A three-state model of the dipole moment μ_z of PO₂⁻, bounded by hand

PO₂⁻ lies in the yz plane, with z pointing from P along the bisector of its two equal bonds. It has P–O = 1.53 Å and ∠OPO = 118°. Take the Coulomb Hamiltonian Ĥ of 18 electrons (14 more are frozen) in 11 orbitals: 5a₁² 3b₂² 6a₁² 4b₂² 7a₁² 2b₁² 5b₂² 1a₂² 8a₁² of Hartree–Fock (RHF) in aug-cc-pVDZ, and the lowest 2 of the 3 virtual combinations closest to the STO-3G space. A is the dipole moment μ_z, Σqz over all charges q, about the centre of nuclear charge (in D).

Keep only the RHF determinant Φ and the normalized parts 1a₂² → 3b₁² of ĤΦ and 2b₁ → 3b₁ of AΦ. In that order, rounding defines a finite model. With rows separated by semicolons, the energy above Φ's, in 0.01 Eh, is
H = [0, 8, 0; 8, 81, 16; 0, 16, 49],
and A = −1.588 + 0.1B, with
B = [0, 0, 22; 0, 48, 0; 22, 0, 18].
Enclose ⟨B⟩ in the lowest eigenvector ψ of H, whose eigenvalue is E₀. Bounds are rounded outwards.

The bounds on s² and 2sΔ, and the second proof's energy U, are rounded up before they are used. Widths and the percentage come from the printed numbers.

Without its first row and column, H has Gershgorin discs that start at 81 − 16 = 65 and 49 − 16 = 33. By interlacing, its second eigenvalue is at least β = 33. The discs of B give −22 ≤ B ≤ 48. A trial vector with mean energy U and variance σ² is within an angle of ψ whose sine s obeys s² ≤ σ²/(σ² + (β − U)²). If B has mean b and variance Δ² in it, splitting ψ along and across it gives b − 2sΔ − s²(b + 22) ≤ ⟨B⟩ ≤ b + 2sΔ + s²(48 − b).

Φ itself has U = b = 0, σ² = 8² = 64 and Δ² = 22² = 484. So s² ≤ 64/(64 + 33²) ≈ 0.0556, 2sΔ ≤ 10.4, and ⟨B⟩ lies in [−12, 14].

First-order perturbation theory gives (1, −8/81, 0/49), and 20 times that rounds to v = (20, −2, 0). Then v·v = 404, Hv = (−16, −2, −32) and Bv = (0, −96, 440), so U = −316/404 ≈ −0.78218, σ² = 1284/404 − U² ≈ 2.5664, b = 192/404 ≈ 0.475 and Δ² = 202816/404 − b² ≈ 501.8. So s² ≤ 2.5664/(2.5664 + 33.782²) ≈ 0.00225, 2sΔ ≤ 2.13, and ⟨B⟩ lies in [−1.8, 2.8].

Correcting each entry but the first by its residual over H_ii − U gives (20, −2 + 3.6/81.8, 32/49.8), and 5 times that rounds to v = (100, −10, 3). Then v·v = 10109, Hv = (−80, 38, −13) and Bv = (66, −480, 2254), so U = −8419/10109 ≈ −0.8328222, σ² = 8013/10109 − U² ≈ 0.099067, b = 18162/10109 ≈ 1.797 and Δ² = 5315272/10109 − b² ≈ 522.6. So s² ≤ 0.099067/(0.099067 + 33.833²) ≈ 8.66×10⁻⁵, 2sΔ ≤ 0.426, and ⟨B⟩ lies in [1.36, 2.23].

Correcting each entry but the first by its residual over H_ii − U gives (100, −10 − 29.7/81.8, 3 + 10.5/49.8), and 5 times that rounds to v = (500, −52, 16). Then v·v = 252960, Hv = (−416, 44, −48) and Bv = (352, −2496, 11288), so U = −211056/252960 ≈ −0.83434535, σ² = 177296/252960 − U² ≈ 0.0047534, b = 486400/252960 ≈ 1.923 and Δ² = 133772864/252960 − b² ≈ 525.1. So s² ≤ 0.0047534/(0.0047534 + 33.834²) ≈ 4.16×10⁻⁶, 2sΔ ≤ 0.0935, and ⟨B⟩ lies in [1.82, 2.02].

A second proof needs no gap. If H + λB − L is positive, its mean in ψ gives λ⟨B⟩ ≥ L − E₀ ≥ L − U, with U = −0.83434 from the last v. Each L is just under the lowest eigenvalue of H + λB, found numerically, at the best of 12 round λ of each sign. For λ = 0.002 and L = −0.83052 that matrix is [0.83052, 8, 0.044; 8, 81.92652, 16; 0.044, 16, 49.86652]. Eliminating from the last row up, exactly but shown rounded, leaves [0.830481, 7.985882; 7.985882, 76.792815], and finally 0.830481 − 7.985882²/76.792815 ≈ 9×10⁻⁶. All pivots are positive, so ⟨B⟩ ≥ (−0.83052 + 0.83434)/0.002 = 1.91.

For λ = −0.005 and L = −0.84471 that matrix is [0.84471, 8, −0.11; 8, 81.60471, 16; −0.11, 16, 49.75471]. Eliminating from the last row up, exactly but shown rounded, leaves [0.844467, 8.035374; 8.035374, 76.459468], and finally 0.844467 − 8.035374²/76.459468 ≈ 3×10⁻⁶. All pivots are positive, so ⟨B⟩ ≤ (−0.84471 + 0.83434)/(−0.005) = 2.074.

The second proof's interval is 1.2 times narrower than the first proof's best. Together they put ⟨B⟩ in [1.91, 2.02], and this model's ⟨A⟩ in [−1.397, −1.386] D. Diagonalization (uncertified) gives E₀ = −0.83445, a second eigenvalue of 42.6 against β = 33, and ⟨B⟩ = 1.992, of whose size the width is 5.5%. With all ¹A₁ states of these orbitals, ⟨A⟩ would be −1.30; the bounds cover neither the truncation nor the rounding.